Is Seidl's plan optimal for four particles with a Lorentzian repulsion?

On a continuous line, the unit cells from x = 0 to 11 have constant densities ρ = A 0.1, B 0.1, C 0.3, D 0.5, E 0.7, F 0.7, G 0.6, H 0.5, J 0.3, K 0.1, L 0.1. Pairs at distance d repel with w = 36/(d² + 36). V is the least mean repulsion of any plan, a joint distribution of the 4 positions with density ρ.

Bounds on V are rounded outwards (lower ones down, upper ones up), and percentages come from the printed numbers. Numbers after “at least” are rounded down, and those after “within” up, as is the constant κ.

With ∫xρ = 21.9 and ∫x²ρ ≈ 139.133, the mean d² of a pair is at most (2/3)(139.133 − 479.61/4) ≈ 12.82, which would need a fixed centre of mass. As w is falling and convex in d², V ≥ 4.424.

The running totals of ρ are 0.1, 0.2, 0.5, 1, 1.7, 2.4, 3, 3.5, 3.8, 3.9, 4. Seidl's plan puts particles where they reach t, t + 1, t + 2 and t + 3, for t uniform in (0, 1), moving linearly through
t | positions | repulsion, at the unrounded positions
0 | 0, 4, 5.43, 7 | 4.348
0.1 | 1, 4.14, 5.57, 7.2 | 4.573
0.2 | 2, 4.29, 5.71, 7.4 | 4.810
0.4 | 2.67, 4.57, 6, 7.8 | 4.889
0.5 | 3, 4.71, 6.17, 8 | 4.925
0.7 | 3.4, 5, 6.5, 8.67 | 4.842
0.8 | 3.6, 5.14, 6.67, 9 | 4.799
0.9 | 3.8, 5.29, 6.83, 10 | 4.560
1 | 4, 5.43, 7, 11 | 4.335
Integrating over t gives V ≤ 4.74693. The plan would be optimal if w were convex in d, but w is concave below d ≈ 3.46. The tangent at d = 6 stays under w down to 0, and using it on that stretch makes w convex and gives V ≥ 4.47795. The two differ because neighbours come within 1.43.

A plan on cell centres becomes a continuous one, with the same distances, when all particles slide together across their cells. This one gives V ≤ 4.726:
probability | cells | d | repulsion, rounded
0.1 | AFFH | 5, 5, 7, 0, 2, 2 | 0.5902 + 0.5902 + 0.4235 + 1.0000 + 0.9000 + 0.9000 = 4.4039
0.1 | BFFH | 4, 4, 6, 0, 2, 2 | 0.6923 + 0.6923 + 0.5000 + 1.0000 + 0.9000 + 0.9000 = 4.6846
0.3 | CEGH | 2, 4, 5, 2, 3, 1 | 0.9000 + 0.6923 + 0.5902 + 0.9000 + 0.8000 + 0.9730 = 4.8555
0.1 | DEFK | 1, 2, 6, 1, 5, 4 | 0.9730 + 0.9000 + 0.5000 + 0.9730 + 0.5902 + 0.6923 = 4.6285
0.3 | DEGJ | 1, 3, 5, 2, 4, 2 | 0.9730 + 0.8000 + 0.5902 + 0.9000 + 0.6923 + 0.9000 = 4.8555
0.1 | DFFL | 2, 2, 7, 0, 5, 5 | 0.9000 + 0.9000 + 0.4235 + 1.0000 + 0.5902 + 0.5902 = 4.4039

For a lower bound, take any plan and round each coordinate up or down at random, independently and without bias, to a mesh of spacing h. That adds a variance of h²/6 on average, so if w″ ≤ κ the repulsion rises by at most κh²/6 for each pair, or κh² in all. Here w″ peaks at d² = 36, and κ = 0.0139 suffices. Whatever the plan, each cell's weight goes equally to its ends, giving node occupations m. So for any potential u on the nodes, the rounded plan costs at least the mesh bound, Σmu + min(repulsion − Σu), minimized over all their configurations. For h = 1, with an optimal u rounded:
x = 0, 1, 2, 3, 4, 5, 6, 7, 8, 9, 10, 11: m = 0.05, 0.1, 0.2, 0.4, 0.6, 0.7, 0.65, 0.55, 0.4, 0.2, 0.1, 0.05; u = 0.021, 0.276, 0.563, 0.861, 1.096, 1.216, 1.202, 1.08, 0.843, 0.545, 0.257, 0
Rounded down, Σmu is 3.8416 and the minimum is 0.8402, with particles at 0, 5, 7 and 7.

Finer meshes, with upper bounds from sliding plans across cells of side h (the best of which stands for V in gap/V), give
h | nodes | mesh bound | κh², rounded up | V ≥ | V ≤ | gap/V | time
1 | 12 | 4.681 | 0.014 | 4.667 | 4.726 | 1.3% | 0.03 s
1/2 | 23 | 4.7007 | 0.0035 | 4.6972 | 4.7116 | 0.31% | 0.05 s
1/4 | 45 | 4.7056 | 0.0009 | 4.7047 | 4.7084 | 0.079% | 0.3 s
1/8 | 89 | 4.70689 | 0.00022 | 4.70667 | 4.70758 | 0.019% | 2 s

In the finest mesh plan, particles can coincide, and the centre of mass has variance 0.15, against 0.50 in Seidl's. A particle's mean distance to its nearest neighbour, by its cell, is (uncertified)
cell | A | B | C | D | E | F | G | H | J | K | L
Seidl's plan | 3.57 | 2.71 | 2.00 | 1.57 | 1.44 | 1.46 | 1.50 | 1.71 | 2.08 | 2.75 | 3.58
mesh plan | 4.83 | 3.47 | 2.37 | 0.92 | 1.15 | 0.59 | 1.11 | 1.05 | 2.43 | 3.81 | 4.65

The best of these bounds are 4.70667 ≤ V ≤ 4.70758, so Seidl's plan is too high by at least 0.83%. Changing the range in w = s/(d² + s), and taking the better of the mesh h = 1/8 and the bounds from Seidl's plan:
s | V ≥ | V ≤ | Seidl's plan | which is
4 | 2.2786 | 2.2803 | 2.2803 | within 0.075%, but not proved optimal
12.25 | 3.6150 | 3.6166 | 3.6294 | too high by at least 0.35%
90.25 | 5.33771 | 5.33823 | 5.37672 | too high by at least 0.72%
324 | 5.78151 | 5.78172 | 5.80033 | too high by at least 0.32%